Where are the electrons of Ag²²⁺?

Ag²²⁺ (manganese-like silver) has 25 electrons and a fixed nucleus, with H = Σᵢ(−½∇ᵢ² − 47/rᵢ) + W (continuum, nonrelativistic, atomic units), where W sums 1/rᵢⱼ over 300 pairs. Let n count the electrons within R of the nucleus. Bound ⟨n⟩ in an exact ground state, of energy E, for R = 0.045, 0.17, 0.25 and 0.55 bohr.

Bounds are rounded outwards (lower ones down, upper ones up). The gap and percentages come from the printed numbers.

The Hartree–Fock determinant [Ar] 3d⁷ ⁴F gives E ≤ −4947. So for any number t, a lower bound L on H + tn gives, in the ground state, t⟨n⟩ ≥ L − E ≥ L + 4947. Smearing the 25 electrons to Gaussians of width s lowers their repulsion, and their difference from a screening charge (charges q shaped like exp(−r²/a²)) has a positive Coulomb energy. Dropping that square gives Onsager's inequality W ≥ Σᵢu(rᵢ) − D, with u(r) = maxₛ[Σq erf(r/√(a² + s²))/r − 1/(√(2π)s)] and D = ΣΣqq′/√(π(a² + a′²)). That leaves independent electrons, whose lowest levels we add up. At t = 0, (q, a) = (1.6, 0.031), (5.6, 0.089), (8.5, 0.22), (9.3, 0.36) gives D ≤ 1219.41 (the unrounded sum of self-energies near 32.9, 141, 131, 95.8 and cross terms near 107, 69.1, 46.5, 226, 158, 211). At a few radii, with one term for each Gaussian and the smeared electron's self-energy last, adding the terms as rounded:

r | best s | u(r) | screened charge 47 − ru
0.02 | 0.023 | 43 + 68 + 43 + 29 − 17 = 166 | 43.7
0.05 | 0.032 | 28.4 + 61.1 + 42.4 + 28.9 − 12.5 = 148.3 | 39.6
0.1 | 0.048 | 15.8 + 46.9 + 40.0 + 28.2 − 8.3 = 122.6 | 34.7
0.2 | 0.081 | 8.0 + 27.5 + 32.8 + 25.9 − 4.9 = 89.3 | 29.1
0.5 | 0.19 | 3.20 + 11.19 + 16.75 + 17.07 − 2.10 = 46.11 | 23.9
1 | 0.44 | 1.60 + 5.59 + 8.47 + 9.18 − 0.91 = 23.93 | 23.1

Lower bounds on the filled levels of −½∇² − 47/r + u are 1s² −946.07, 2s² −163.75, 2p⁶ −155.65, 3s² −51.34, 3p⁶ −47.99, 3d⁷ −41.80, so E ≥ −3836.76 − 1219.41 ≥ −5057. That gap, 110 or 2.2% of the upper bound's size, gets divided by t, so t can't be small, while a large t distorts the atom.

The term tn is a barrier of radius R for t > 0, which bounds the count from below, and a well for t < 0, which bounds it from above. The screening is refitted each time. The table has the best t tried from a round series, and, if that gives information, a smaller and a larger one.

R | t | L | count
0.045 | 200 | −4666 | ≥ 1.4
0.045 | 500 | −4148 | ≥ 1.5
0.045 | 1000 | −3522 | ≥ 1.4
0.045 | −200 | −5486 | ≤ 2.7
0.045 | −500 | −6224 | ≤ 2.6
0.045 | −1000 | −7843 | ≤ 2.9
0.17 | 50 | −4582 | ≥ 7.3
0.17 | 100 | −4159 | ≥ 7.8
0.17 | 200 | −3588 | ≥ 6.7
0.17 | −30 | −5366 | ≤ 14.0
0.17 | −70 | −5815 | ≤ 12.4
0.17 | −150 | −6931 | ≤ 13.3
0.25 | 50 | −4438 | ≥ 10.1
0.25 | 100 | −3903 | ≥ 10.4
0.25 | 200 | −3146 | ≥ 9.0
0.25 | −20 | −5347 | ≤ 20.0
0.25 | −50 | −5849 | ≤ 18.1
0.25 | −100 | −6835 | ≤ 18.9
0.55 | 15 | −4702 | ≥ 16.3
0.55 | 30 | −4383 | ≥ 18.8
0.55 | 70 | −3846 | ≥ 15.7
0.55 | −700 | −22506 | ≤ 25.1 (no information)

For the barrier of height 500 and radius 0.045, (q, a) = (1.3, 0.035), (5.5, 0.097), (8.5, 0.22), (9.6, 0.37) gives D ≤ 1135.22 and, per electron, the lower bounds 1s² −602.43, 2p⁶ −143.49, 2s² −139.07, 3s² −46.80, 3p⁶ −45.53, 3d⁷ −43.08, so H + tn ≥ −3012.28 − 1135.22 ≥ −4148. Hence ⟨n⟩ ≥ (−4148 + 4947)/500 ≥ 1.5.

For the well of depth 500 and radius 0.045, (q, a) = (2, 0.029), (5.5, 0.076), (8.5, 0.21), (9, 0.35) gives D ≤ 1347.95 and, per electron, the lower bounds 1s² −1340.52, 2p⁶ −187.62, 2s² −177.02, 3p⁶ −54.06, 3s² −53.72, 3d⁷ −40.44, so H + tn ≥ −4875.68 − 1347.95 ≥ −6224. Hence ⟨n⟩ ≤ (−6224 + 4947)/(−500) ≤ 2.6.

Taking the best rows, and that the count lies between 0 and 25:

R | subshells with ⟨r⟩ < R | determinant's count | certified count | enclosed charge 47 − ⟨n⟩
0.045 | 1s | 2.0 | 1.5 to 2.6 | 44.4 to 45.5
0.17 | 1s 2s 2p | 9.8 | 7.8 to 12.4 | 34.6 to 39.2
0.25 | 1s 2s 2p | 13.5 | 10.4 to 18.1 | 28.9 to 36.6
0.55 | 1s 2s 2p 3s 3p 3d | 23.9 | 18.8 to 25.0 | 22.0 to 28.2

The intervals span 55%, 47%, 57% and 26% of the determinant's counts. On average at most 6.2 electrons lie beyond 0.55 bohr.